Quantum energy of scalar vibrations on a two-dimensional net with coordination 2, 4 and 6 at T = 1/8

The infinite net has sites A to E in each cell (r₁,r₂). The bonds are A–A(0,1), A–B(1,0), A–C, A–D, A–D(0,−1), B–B(0,1), B–D, B–E, B–E(0,−1), C–C(0,1), C–D, D–D(0,1) and their translates, where a bare letter means cell 0. Each site has one displacement u, with mass 1 on A, B, C, D and 2 on E and a pinning energy (1/2)u². Bonds have energy ½κ(u − u′)², with κ = 1 on every bond. With ħ and Boltzmann's constant 1, bound W, the excess of the quantum over the classical mean energy per mode.

Bounds are rounded outwards (lower ones down, upper ones up), and the gaps between them come from the printed numbers. The factor by which the site weights grow is rounded up to a multiple of 1/2.

W is the mean of g = T(y coth y − 1), y = 4√x, over the eigenvalues x = ω² of D, the matrix of force constants with each row divided by the mass of its site. As a sum of 2Tx/(x + ν²) over Matsubara frequencies ν, g(x) has derivatives of alternating sign. The absolute entries of D map the site weights (4, 3, 2, 4, 1) to (49, 37, 22, 49, 9/2), at most 25/2 times as much, so x ≤ 25/2, and pinning gives x ≥ 1/2.

Each of the two sites A and D has six springs to mass 1, so Dᵢᵢ = 7 and (D²)ᵢᵢ = 7² + 6×1 = 55.
Site B has two springs to mass 2 and four springs to mass 1, so Dᵢᵢ = 7 and (D²)ᵢᵢ = 7² + 2×1/2 + 4×1 = 54.
Site C has four springs to mass 1, so Dᵢᵢ = 5 and (D²)ᵢᵢ = 5² + 4×1 = 29.
Site E has two springs to mass 1, so Dᵢᵢ = 3/2 and (D²)ᵢᵢ = (3/2)² + 2×1/2 = 13/4.

For k = 0, 1, …, the moments mₖ = ⟨xᵏ⟩ begin 1, 11/2, 157/4, 12463/40, 209553/80, 732859/32, 66000137/320, 1216745151/640. The means of (25/2 − x)xᵏ begin 7, 59/2, 3581/20, 51011/40, 157453/16, 12803619/160. Those of (x − 1/2)xᵏ begin 5, 73/2, 5839/20, 19709/8, 1727371/80, 31167921/160, and with both factors 26, 1643/10, 4743/4, 368127/40.

A Gauss, Radau or Lobatto rule replaces the spectrum by a few weighted nodes with the same moments up to order K, fixing none, one or both ends of x's range as nodes. The others are the roots of a polynomial that is orthogonal under the weight which vanishes at those ends. The rule integrates a Hermite interpolant of g, whose remainder has one sign, so rules with a node at 1/2 give lower bounds and the others upper bounds.
K = 1: Lobatto gives (7/12) g(1/2) + (5/12) g(25/2) ≈ 0.135 + 0.684, so W ≥ 0.819.
   Gauss gives g(11/2), so W ≤ 1.048.
K = 2: Radau gives (9/34) g(1/2) + (25/34) g(73/10) ≈ 0.061 + 0.901, so W ≥ 0.962.
   Radau gives (49/58) g(59/14) + (9/58) g(25/2) ≈ 0.762 + 0.255, so W ≤ 1.017.
K = 3: Lobatto gives 0.2110 g(1/2) + 0.72288 g(1643/260) + (425/6428) g(25/2) ≈ 0.0487 + 0.8182 + 0.1086, so W ≥ 0.975.
   Gauss, from the roots of 30x² − 319x + 577, gives 0.4695 g(2.311) + 0.5305 g(8.322) ≈ 0.2982 + 0.6989, so W ≤ 0.998.
K = 4: Radau, from the roots of 12750x² − 166195x + 468751, gives 0.1417 g(1/2) + 0.46354 g(4.127) + 0.39471 g(8.908) ≈ 0.0327 + 0.4129 + 0.5397, so W ≥ 0.9853.
   Radau, from the roots of 38310x² − 364495x + 556171, gives 0.3934 g(1.909) + 0.5788 g(7.606) + 0.02775 g(25/2) ≈ 0.2226 + 0.7258 + 0.0456, so W ≤ 0.9940.
K = 5: Lobatto, from the roots of 767002x² − 8892765x + 21215718, gives 0.1155 g(1/2) + 0.39094 g(3.3587) + 0.478467 g(8.23548) + 0.01510 g(25/2) ≈ 0.02668 + 0.30937 + 0.62673 + 0.02481, so W ≥ 0.9875.
   Gauss, from the roots of 551160x³ − 9372450x² + 44192255x − 46916417, gives 0.30356 g(1.493) + 0.44846 g(5.986) + 0.24798 g(9.526) ≈ 0.1475 + 0.4926 + 0.3517, so W ≤ 0.9918.

Gaps are relative to the last row's midpoint, W ≈ 0.991, and some odd K are skipped.
K | W ≥ | W ≤ | gap/W
6 | 0.9899 | 0.9915 | 0.16%
7 | 0.99044 | 0.99120 | 0.077%
8 | 0.99088 | 0.99115 | 0.027%
10 | 0.991017 | 0.991078 | 0.0062%
12 | 0.991045 | 0.991060 | 0.0015%
14 | 0.9910527 | 0.9910561 | 0.00034%
16 | 0.99105442 | 0.99105520 | 7.9×10⁻⁵%
These rules and 20 exact moments took 0.2 s. The Wigner–Kirkwood series begins 11/3 − 1256/45 + 1595264/4725 − 35763712/7875 ≈ −4228, with growing terms. At K = 8, knowing only x ≤ 25 gives W ≤ 0.99117, and having no ceiling W ≤ 0.99120, which multiply the gap by 1.1 and 1.2. A floor of 0 in place of 1/2 gives W ≥ 0.99062, which multiplies it by 2.0.

The derivatives of √x and ln x alternate too, so the K = 16 rules put the zero-point energy per mode at 1.1160122 ≤ ⟨ω⟩/2 ≤ 1.1160140. Applied to T ln(2 sinh y), which includes the classical T ln(ω/T), they give the whole free energy per mode, 1.1160070 ≤ f ≤ 1.1160090.